Ground-state bootstrap of a ring of double wells with one diagonal

On the whole of ℝ⁴, with ħ = 1, H = ½(p_x² + p_y² + p_z² + p_w²) + V and
  V = −0.5(x² + y² + z² + w²) + (x⁴ + y⁴ + z⁴ + w⁴) + 2(xw + xy + xz + yz + zw).
Bound the ground energy E₀ on both sides.

Bounds, including derived ones, are rounded outwards (lower ones down, upper ones up). Widths and growth factors come from the printed numbers.

Expanded, V = x⁴ + y⁴ + z⁴ + w⁴ − 0.5x² + 2xy + 2xz + 2xw − 0.5y² + 2yz − 0.5z² + 2zw − 0.5w². The ground state is invariant under (x, y, z, w) → (−x, −y, −z, −w), (y, w) → (w, y) and (x, z) → (z, x). The partial derivatives of V are
  V_x = 4x³ − x + 2y + 2z + 2w
  V_y = 4y³ + 2x − y + 2z
  V_z = 4z³ + 2x + 2y − z + 2w
  V_w = 4w³ + 2x + 2z − w
Stationarity, ⟨[H, O]⟩ = 0, gives
  O = xp_x: ⟨p_x²⟩ = 4⟨x⁴⟩ − ⟨x²⟩ + 2⟨xy⟩ + 2⟨xz⟩ + 2⟨xw⟩
  O = yp_y: ⟨p_y²⟩ = 4⟨y⁴⟩ + 2⟨xy⟩ − ⟨y²⟩ + 2⟨yz⟩
  O = xp_y − yp_x: −4⟨x³y⟩ + 4⟨xy³⟩ + 2⟨x²⟩ + 2⟨xz⟩ − 2⟨y²⟩ − 2⟨yz⟩ − 2⟨yw⟩ = 0
  O = xp_w − wp_x: −4⟨x³w⟩ + 4⟨xw³⟩ + 2⟨x²⟩ + 2⟨xz⟩ − 2⟨yw⟩ − 2⟨zw⟩ − 2⟨w²⟩ = 0
  O = yp_z − zp_y: −4⟨y³z⟩ + 4⟨yz³⟩ + 2⟨xy⟩ − 2⟨xz⟩ + 2⟨y²⟩ + 2⟨yw⟩ − 2⟨z²⟩ = 0
  O = zp_w − wp_z: −4⟨z³w⟩ + 4⟨zw³⟩ + 2⟨xz⟩ − 2⟨xw⟩ − 2⟨yw⟩ + 2⟨z²⟩ − 2⟨w²⟩ = 0
So E₀ = ⟨ε⟩, with ε = 3x⁴ + 3y⁴ + 3z⁴ + 3w⁴ − x² + 4xy + 4xz + 4xw − y² + 4yz − z² + 4zw − w².

Every state has ⟨O†O⟩ ≥ 0, and the ground state also has ⟨O†[H, O]⟩ ≥ 0, as O cannot lower its energy. For O = ∂_x + W, with a polynomial W, these are ⟨P⟩ ≥ 0 and ⟨N⟩ ≥ 0, where
  P = xV_x + W² − W_x, N = ½V_xx − 2WV_x + 0.5|∇W|², and likewise in the other variables.

From below:
  O = ∂_x + 1.3x + 0.7y + 0.4z + 0.7w: P₁ = 4x⁴ + 0.69x² + 3.82xy + 3.04xz + 3.82xw + 0.49y² + 0.56yz + 0.98yw + 0.16z² + 0.56zw + 0.49w² − 1.3
  O = ∂_y + 0.7x + 1.5y + 0.7z − 0.3w: P₂ = 4y⁴ + 0.49x² + 4.1xy + 0.98xz − 0.42xw + 1.25y² + 4.1yz − 0.9yw + 0.49z² − 0.42zw + 0.09w² − 1.5
  O = ∂_z + 0.4x + 0.7y + 1.3z + 0.7w: P₃ = 4z⁴ + 0.16x² + 0.56xy + 3.04xz + 0.56xw + 0.49y² + 3.82yz + 0.98yw + 0.69z² + 3.82zw + 0.49w² − 1.3
  O = ∂_w + 0.7x − 0.3y + 0.7z + 1.5w: P₄ = 4w⁴ + 0.49x² − 0.42xy + 0.98xz + 4.1xw + 0.09y² − 0.42yz − 0.9yw + 0.49z² + 4.1zw + 1.25w² − 1.5
  ε − 0.5P₁ − 0.5P₂ − 0.5P₃ − 0.5P₄ = x⁴ + y⁴ + z⁴ + w⁴ − 1.915x² − 0.03xy − 0.02xz − 0.03xw − 2.16y² − 0.03yz − 0.08yw − 1.915z² − 0.03zw − 2.16w² + 2.8
This is −1.7 plus a sum of squares, whose exact Gram blocks have sizes 10 and 2.
Hence E₀ ≥ −1.7.

From above:
  O = ∂_x + 2.9x + 0.2y + 0.1z + 0.2w: N₅ = −23.2x⁴ − 1.6x³y − 0.8x³z − 1.6x³w + 11.8x² − 11.2xy − 11.4xz − 11.2xw − 0.8y² − 1.2yz − 1.6yw − 0.4z² − 1.2zw − 0.8w² + 3.75
  O = ∂_y + 0.2x + 2.4y + 0.2z − 0.1w: N₆ = −1.6xy³ − 19.2y⁴ − 1.6y³z + 0.8y³w − 0.8x² − 9.2xy − 1.6xz + 0.4xw + 10.8y² − 9.2yz − 0.2yw − 0.8z² + 0.4zw + 2.425
  O = ∂_z + 0.1x + 0.2y + 2.9z + 0.2w: N₇ = −0.8xz³ − 1.6yz³ − 23.2z⁴ − 1.6z³w − 0.4x² − 1.2xy − 11.4xz − 1.2xw − 0.8y² − 11.2yz − 1.6yw + 11.8z² − 11.2zw − 0.8w² + 3.75
  O = ∂_w + 0.2x − 0.1y + 0.2z + 2.4w: N₈ = −1.6xw³ + 0.8yw³ − 1.6zw³ − 19.2w⁴ − 0.8x² + 0.4xy − 1.6xz − 9.2xw + 0.4yz − 0.2yw − 0.8z² − 9.2zw + 10.8w² + 2.425
  −ε − 0.143N₅ − 0.203N₆ − 0.143N₇ − 0.203N₈ = 0.3176x⁴ + 0.2288x³y + 0.1144x³z + 0.2288x³w + 0.3248xy³ + 0.1144xz³ + 0.3248xw³ + 0.8976y⁴ + 0.3248y³z − 0.1624y³w + 0.2288yz³ − 0.1624yw³ + 0.3176z⁴ + 0.2288z³w + 0.3248zw³ + 0.8976w⁴ − 0.3054x² − 0.4404xy − 0.09xz − 0.4404xw − 0.9636y² − 0.4404yz + 0.5388yw − 0.3054z² − 0.4404zw − 0.9636w² − 2.05705
This is −3 plus a sum of squares, whose exact Gram matrix has size 11.
Hence E₀ ≤ 3.

Give weight 1 to x, y, z and w and weight 2 to each momentum. Both conditions, for all O up to a total weight, and stationarity, for products of two such O, form a semidefinite program in the moments. Its least and greatest ⟨H⟩ bound E₀, and its duals are checked exactly. The width between the bounds is relative to the zero-point energy, E₀ − min V ≈ 5.44.

constraints | free moments | lower | upper | width | seconds
⟨V⟩ with position moments only | 19 | −4.1251 | none | — | 0.04
weight 2, without ⟨O†[H, O]⟩ ≥ 0 | 18 | −1.33 | none | — | 0.05
weight 2 (19 operators) | 18 | −1.33 | 2.86 | 0.77 | 0.1
weight 3 (55 operators) | 56 | 1.21 | 1.88 | 0.12 | 0.4
weight 4 (140 operators) | 138 | 1.3117 | 1.45 | 0.025 | 4
weight 5 (316 operators) | 322 | 1.31546 | 1.3215 | 0.0011 | 130

Trial states give E₀ ≤ 1.70 (Hartree product) and E₀ ≤ 1.31562 (15 oscillator states a variable). The bootstrap's upper bound passes the first at weight 4.

With constraints left out at weight 3, each bound's distance from the opposite end of the best interval, [1.31546, 1.31562], grows by the factor in brackets:

restriction | lower | upper
no O above weight 2 mixes variables | 1.06 (×2.4) | 1.92 (×1.1)
no O above weight 2 mixes three variables | 1.20 (×1.1) | 1.88 (×1.0)
⟨O†O⟩ only without momenta | −2.48 (×36) | 2.58 (×2.2)
⟨O†[H, O]⟩ ≥ 0 only to weight 2, stationarity kept | −1.33 (×25) | 2.86 (×2.7)
no O of weight 3 acts on y or w | −0.06 (×13) | 2.47 (×2.0)

The same constraints bound other means. The further columns are uncertified.

mean of | certified at weight 3 | a loose optimum at weight 2, without ⟨O†[H, O]⟩ ≥ 0 | Hartree product state
x² | [0.38, 0.67] | 0.96 | 0.57
y² | [0.36, 0.78] | 1.09 | 0.70
xy | [−0.50, −0.09] | −0.72 | −0.40
yw | [0.05, 0.58] | 0.82 | 0.49
x⁴ | [0.43, 0.82] | 0.92 | 0.66
p_x² | [0.81, 1.25] | 0.67 | 1.13

The covariance of x and y is in [−0.50, −0.09], so they are anticorrelated. The variance of x is at least 0.38, so the dipole sum rule makes its polarizability at least 4 × 0.38² ≥ 0.577. The harmonic approximation min V + ½Σω, with min V ≈ −4.125 and ω ≈ 2.76, 2.84, 3.55, 4.02, gives 2.46, which is provably too high.